The first gap of a non-separable two-dimensional optical lattice, without searching the zone

An atom in the infinite continuum has H = −(∂x² + 0.75∂y²) + V, of period 2π in each coordinate, with

V = −1.5 C₁ − C₂ − 0.4 C₃
C₁ = cos x
C₂ = cos y
C₃ = cos 2x cos y

All quantities are dimensionless, and Eₙ(k) is the nth Bloch level. Bound Δ = min E₂(k) − max E₁(k).

Bounds are rounded outwards (lower ones down, upper ones up). Percentages and bounds on Δ come from the printed numbers.

First compare with separable potentials. For factors in [−1, 1], a product falls short of 1 by at most the sum of their shortfalls, and is at most the mean of their squares. Both bounds are exact at the origin:

−1 + cos 2x + cos y ≤ C₃ ≤ 1/2 + (1/4) cos 4x + (1/4) cos 2y
V ≥ V₋ = −0.2 − 1.5 cos x − 0.1 cos 4x − cos y − 0.1 cos 2y
V ≤ V₊ = 0.4 − 1.5 cos x − 0.4 cos 2x − 1.4 cos y

Their bands are sums of one-dimensional bands, whose edges are periodic or antiperiodic levels. Leaving out the constants:

axis | V₋: band 1 starts above | V₋: band 2 starts above | V₊: band 1 ends below
x | −0.710 | 0.632 | −0.821
y | −0.471 | 0.501 | −0.723

So E₁ ≤ 0.4 − 0.821 − 0.723 = −1.144 and, exciting along y, E₂ ≥ −0.2 − 0.71 + 0.501 = −0.409. That proves Δ ≥ 0.735.

Next put walls at x, y = ±π. Every Bloch state is allowed by free (Neumann) walls, and every state within hard (Dirichlet) walls obeys any Bloch condition. So at all k, E₂ is at least the second free level N₂, and E₁ at most the first hard level D₁. The box's states separate by parity. Term by term, V ≥ v = −(1.5×1 + 1×1 + 0.4×1) = −2.9.

The factor cosⁿ(x/2) vanishes on the walls, and has ⟨−∂x²⟩ = n²/(8n − 4) and ⟨cos hx⟩ = n!²/[(n − h)!(n + h)!]. The product with n = 3 and 3 has kinetic energy 9/20 + 27/80, and ⟨C₁⟩ = 3/4, ⟨C₂⟩ = 3/4 and ⟨C₃⟩ = 9/40. So D₁ ≤ −1.177, which with the bound from V₋ gives Δ ≥ 0.768.

N₂ is the least of the second all-even free level and the other parities' lowest ones.

In large bases of sines and cosines, Ritz's method and a Schur complement, with V ≥ −2.9 on the omitted functions, give:

walls | first function | its energy | lowest level | second level
free | 1 | 0 | [−1.236, −1.235] | [0.404, 0.405]
free | sin(y/2) | 0.6875 | [−0.24020, −0.24019] | –
free | sin(x/2) | 1 | [0.266, 0.267] | –
free | sin(x/2) sin(y/2) | 1.6875 | [1.087, 1.088] | –
hard | cos(x/2) cos(y/2) | −0.8125 | [−1.21692, −1.21691] | –

So N₂ ≥ −0.24020, from the sin(y/2) level, D₁ ≤ −1.21691, and Δ ≥ 0.97671. Conversely, E₂ ≤ −0.24019 at k = (0, 1/2) and E₁ ≥ −1.21692 at (1/2, 1/2), so Δ ≤ 0.97673. Reflected in the walls, a box's states are Bloch states, and here the walls lose nothing within the precision. Smaller bases, with at least one function for each level, fall short of that upper bound on Δ as follows.

kinetic energy up to | free functions | N₂ ≥ | D₁ ≤ | Δ ≥ | relative shortfall | time
1 | 7 | −2.16 | −0.81 | −1.35 | 238% | 18 ms
2.5 | 13 | −0.99 | −1.16 | 0.17 | 83% | 49 ms
5 | 24 | −0.265 | −1.197 | 0.932 | 4.6% | 30 ms
10 | 44 | −0.2406 | −1.2162 | 0.9756 | 0.12% | 25 ms
20 | 82 | −0.24020 | −1.21690 | 0.97670 | 0.0031% | 21 ms

Moving one pair of walls to 0 and 2π gives N₂ ≥ −1.227 and D₁ ≤ 0.284 for x; N₂ ≥ −1.227 and D₁ ≤ −0.227 for y. Each of these fails to separate the bands.